Bounds from concavity in the Hubbard model on the cross-linked ladder at n = 1

Spin-½ electrons move on an infinite one-dimensional lattice with sites A and B in each cell. Each cell's bonds, with the far end's cell offset in brackets, are of three types:
  α (legs): A–A(1), B–B(1), with t = 1
  β (rungs): A–B, with t = 1
  γ (diagonals): A–B(1), B–A(1), with t = −0.2
Each site has five bonds.

  H = −Σ_bonds t T_ij + Σ_sites U d_i,

with T_ij = Σ_σ (c†_iσ c_jσ + h.c.), n_i = n_i↑ + n_i↓ and d_i = n_i↑ n_i↓. Here U = 2. There is n = 1 electron per site, and e is the ground-state energy per site. Let x = −0.2 be the hopping on the γ bonds. What do energy bounds at other values of x prove about w = ⟨∂H/∂x⟩ per site, in any ground state at x = −0.2?

Bounds on e and w are rounded outwards (lower ones down, upper ones up). Gaps come from the printed numbers.

Here w = −⟨T_ij on γ bonds⟩, averaged over equivalent terms. The ground state at x = −0.2 is a trial state at any other x, so e(x) ≤ e(−0.2) + (x + 0.2)w. A lower bound at a larger x therefore limits w from below, and one at a smaller x from above.

Lower bounds come from Anderson's argument. In a symmetry-averaged state equivalent terms have equal means, so one cell of H − μ Σ n_i has the same mean as any cluster operator h with the same total coefficient for each type of term. That mean is at least the lowest level of h over all particle numbers. All sites are equivalent. The coefficients are optimized on the sites A0 B0 A1 B1, and then on A0 B0 A1 B1 A2 B2 A3 B3, there with T_ij and S_i·S_j allowed on further pairs (S_i the spin at i), in 4 s a point. Sites are named by position, so B1 is site B of cell 1. Upper bounds are from matrix-product states of bond dimension up to 56. The gap between the two is given relative to the energy that the upper bound gains over uncorrelated sites, filled at random so as to minimize just the on-site terms. These have energy 0.

At x = −0.2, with sites numbered from 1 as listed, the coefficients on four sites, at μ = 0, round to
  h = −2(T_13 + T_24)/2 − (T_12 + T_34)/2 + 0.4(T_14 + T_23)/2 + 4(d_1 + d_2 + d_3 + d_4)/4.
With 0, 1, 2, … electrons the lowest levels are about 0.00, −1.30, −2.42, −2.86, −3.134, −2.25, −1.19, 1.30, 4.00. The proved minimum gives e ≥ −3.1336/2 ≥ −1.567.

At x = −0.4, the coefficients on four sites, at μ = 0, round to
  h = −2(T_13 + T_24)/2 − (T_12 + T_34)/2 + 0.8(T_14 + T_23)/2 + 4(d_1 + d_2 + d_3 + d_4)/4.
The levels are about 0.00, −1.10, −2.08, −2.67, −3.137, −2.45, −1.59, 1.10, 4.00. The proved minimum gives e ≥ −3.1374/2 ≥ −1.569.

The table's other lower bounds, including all those on 8 sites, come from separate certificates that are not shown. Unless stated otherwise, what follows uses the better lower bound in each row.
x | lower bound, 4 sites | lower bound, 8 sites | upper bound | gap
−0.8 | −1.588 | −1.096 | – | –
−0.6 | −1.574 | −1.088 | – | –
−0.4 | −1.569 | −1.084 | −0.989 | 9.6%
−0.3 | −1.568 | −1.083 | – | –
−0.2 | −1.567 | −1.083 | −0.987 | 9.7%
−0.15 | −1.567 | −1.082 | – | –
−0.1 | −1.567 | −1.082 | −0.987 | 9.6%
−0.05 | −1.567 | −1.082 | – | –
0 | −1.567 | −1.082 | – | –

The chords from x = −0.2 are:
  to −0.8: w ≤ (−0.987 + 1.096)/0.6 ≤ 0.182
  to −0.6: w ≤ (−0.987 + 1.088)/0.4 ≤ 0.253
  to −0.4: w ≤ (−0.987 + 1.084)/0.2 ≤ 0.485
  to −0.3: w ≤ (−0.987 + 1.083)/0.1 ≤ 0.960
  to −0.15: w ≥ (−1.082 + 0.987)/0.05 ≥ −1.900
  to −0.1: w ≥ (−1.082 + 0.987)/0.1 ≥ −0.950
  to −0.05: w ≥ (−1.082 + 0.987)/0.15 ≥ −0.634
  to 0: w ≥ (−1.082 + 0.987)/0.2 ≥ −0.475
So −0.475 ≤ w ≤ 0.182, from x = 0 and −0.8. The trial state has 0.004 (uncertified). With four sites the range is −2.900 to 1.002. The short chord to −0.15 is not the best, and over so small a step the gap 0.096 amounts to 1.9 in w.

At x = −0.4 the best chords go to 0 and −0.8: w ≥ (−1.082 + 0.989)/0.4 ≥ −0.233 and w ≤ (−0.989 + 1.096)/0.4 ≤ 0.268, against 0.010 in the trial state.
At x = −0.1 the best chords go to 0 and −0.8: w ≥ (−1.082 + 0.987)/0.1 ≥ −0.950 and w ≤ (−0.987 + 1.096)/0.7 ≤ 0.156, against 0.002 in the trial state.
These two ranges overlap, so they do not prove that w changes at all. Concavity also fills in the table: e(−0.175) is at least the average of −1.083 and −1.082, so at least −1.083, and at most −0.987 + 0.025 × (0.182) ≤ −0.982.